A wire network of six cells at flux 1/6 per square

· 1 · ·
2 3 4 ·
5 3 6 6

Equal digits mark the unit squares of one cell, and thin wires follow the cells' outlines. With f = 1/6 flux quanta per square, bound the lowest eigenvalue λ of (−i d/ds − a)², where a is the vector potential along a wire and junctions are Kirchhoff. In a superconductor, λ sets the Little–Parks shift of Tc.

Bounds are rounded outwards (lower ones down, upper ones up). Percentages come from the printed bounds.

From the picture's lower left corner, the junctions are at A(1, 2), B(2, 2), C(0, 1), D(1, 1), E(2, 1), F(3, 1), G(1, 0), H(2, 0). A ring of length P whose flux is δ from an integer costs at least (2πδ/P)². Share out each wire's kinetic energy among rings:

cells enclosed | wires | P | flux | level | share | share×level ≥
1 | AB AB′ | 4 | 1/6 | π²/144 | 3/5 | 0.0411
2 | AC AD CD | 4 | 1/6 | π²/144 | 2/5 | 0.0274
4 | BE BF EF | 4 | 1/6 | π²/144 | 2/5 | 0.0274
5 | CD CG DG | 4 | 1/6 | π²/144 | 2/5 | 0.0274
6 | EF EH FH | 6 | 1/3 | π²/81 | 3/10 | 0.0365
1, 3 | AB′ AD BE DG EH GH | 8 | 1/2 | π²/64 | 1/5 | 0.0308
2, 3 | AB AC BE CD DG EH GH | 8 | 1/2 | π²/64 | 1/10 | 0.0154
2, 5 | AC AD CG DG | 6 | 1/3 | π²/81 | 1/5 | 0.0243
3, 4 | AB AD BF DG EF EH GH | 8 | 1/2 | π²/64 | 1/10 | 0.0154
3, 5 | AB AD BE CD CG EH GH | 8 | 1/2 | π²/64 | 1/10 | 0.0154
4, 6 | BE BF EH FH | 8 | 1/2 | π²/64 | 1/5 | 0.0308
2, 3, 4, 5, 6 | AB AC BF CG FH GH | 12 | 7/6 | π²/1296 | 1/10 | 0.0007
1, 2, 3, 4, 5, 6 | AB′ AC BF CG FH GH | 14 | 4/3 | π²/441 | 1/5 | 0.0044

No wire's shares may exceed 1 in all, and each wire collects share×level from every ring through it. The phase θ is for later.

wire | cells beside it | ℓ | θ = 2πf∫x dy | share used | cost per probability
AB | 1, 3 | 1 | 0 | 1 | 0.0411 + 0.0154 + 0.0154 + 0.0154 + 0.0007 = 0.0880
AB′ | 1 | 3 | −π/3 | 1 | 0.0411 + 0.0308 + 0.0044 = 0.0763
AC | 2 | 2 | 0 | 1 | 0.0274 + 0.0154 + 0.0243 + 0.0007 + 0.0044 = 0.0722
AD | 2, 3 | 1 | −π/3 | 1 | 0.0274 + 0.0308 + 0.0243 + 0.0154 + 0.0154 = 0.1133
BE | 3, 4 | 1 | −2π/3 | 1 | 0.0274 + 0.0308 + 0.0154 + 0.0154 + 0.0308 = 0.1198
BF | 4 | 2 | −π | 1 | 0.0274 + 0.0154 + 0.0308 + 0.0007 + 0.0044 = 0.0787
CD | 2, 5 | 1 | 0 | 1 | 0.0274 + 0.0274 + 0.0154 + 0.0154 = 0.0856
CG | 5 | 2 | 0 | 1 | 0.0274 + 0.0243 + 0.0154 + 0.0007 + 0.0044 = 0.0722
DG | 3, 5 | 1 | −π/3 | 1 | 0.0274 + 0.0308 + 0.0154 + 0.0243 + 0.0154 = 0.1133
EF | 4, 6 | 1 | 0 | 4/5 | 0.0274 + 0.0365 + 0.0154 = 0.0793
EH | 3, 6 | 1 | −2π/3 | 1 | 0.0365 + 0.0308 + 0.0154 + 0.0154 + 0.0154 + 0.0308 = 0.1443
FH | 6 | 4 | −4π/3 | 4/5 | 0.0365 + 0.0308 + 0.0007 + 0.0044 = 0.0724
GH | 3 | 1 | 0 | 4/5 | 0.0308 + 0.0154 + 0.0154 + 0.0154 + 0.0007 + 0.0044 = 0.0821

The cheapest wire bounds the whole, so λ ≥ 0.0722, set by AC and CG. From above, London's trial state has constant modulus. If its phase winds (0, 0, 1, 0, 0, 0) times around the cells, its loop currents 2πj obey Kirchhoff's equations, with lengths as resistances and winding − flux as the source:

4j₁ − j₃ = −1/6
4j₂ − j₃ − j₅ = −1/6
−j₁ − j₂ + 6j₃ − j₄ − j₅ − j₆ = 1 − 1/3
−j₃ + 4j₄ − j₆ = −1/6
−j₂ − j₃ + 4j₅ = −1/6
−j₃ − j₄ + 6j₆ = −1/3

Thus j ≈ (−0.02025, −0.02701, 0.08565, −0.03190, −0.02701, −0.04660), and Σj×(right side) ≈ 0.09033. Times 4π², over the total length 21, this gives λ ≤ 0.1699. The windings (0, 0, 0, 0, 0, 1) give the next-lowest value, 0.2520.

Solving on each wire gives an exact count. The levels below k² number Σ⌊kℓ/π⌋ plus the negative pivots of the Hermitian matrix with diagonal Σ cot kℓ and off-diagonals −Σexp(iθ)/sin kℓ.

Here every kℓ is below π, so only the pivots count.

k | pivots, A to H | count
0.3839 | 6.43, 4.68, 4.10, 3.47, 5.54, 1.04, 1.39, 0.0095 | 0
0.384 | 6.43, 4.68, 4.10, 3.47, 5.54, 1.04, 1.38, −0.0015 | 1

The count gives 0.147379 ≤ λ ≤ 0.147456. The rings reach 49% of that upper bound, and London's exceeds it by 15%.

The three methods at this and other fields:

flux f | rings' bound, best shares | λ | London's bound | windings
1/16 | 0.0214 | 0.0362 to 0.0363 | 0.0366 | (0, 0, 0, 0, 0, 0)
1/8 | 0.0575 | 0.129 to 0.130 | 0.147 | (0, 0, 0, 0, 0, 0)
1/6 | 0.0770 | 0.147379 to 0.147456 | 0.170 | (0, 0, 1, 0, 0, 0)
3/16 | 0.0823 | 0.160 to 0.161 | 0.177 | (0, 0, 1, 0, 0, 0)
1/4 | 0.112 | 0.219 to 0.220 | 0.238 | (0, 0, 1, 0, 0, 1)
3/8 | 0.0754 | 0.197 to 0.198 | 0.327 | (0, 0, 1, 0, 0, 1)
1/2 | 0.112 | 0.186 to 0.187 | 0.429 | (0, 0, 1, 1, 1, 1)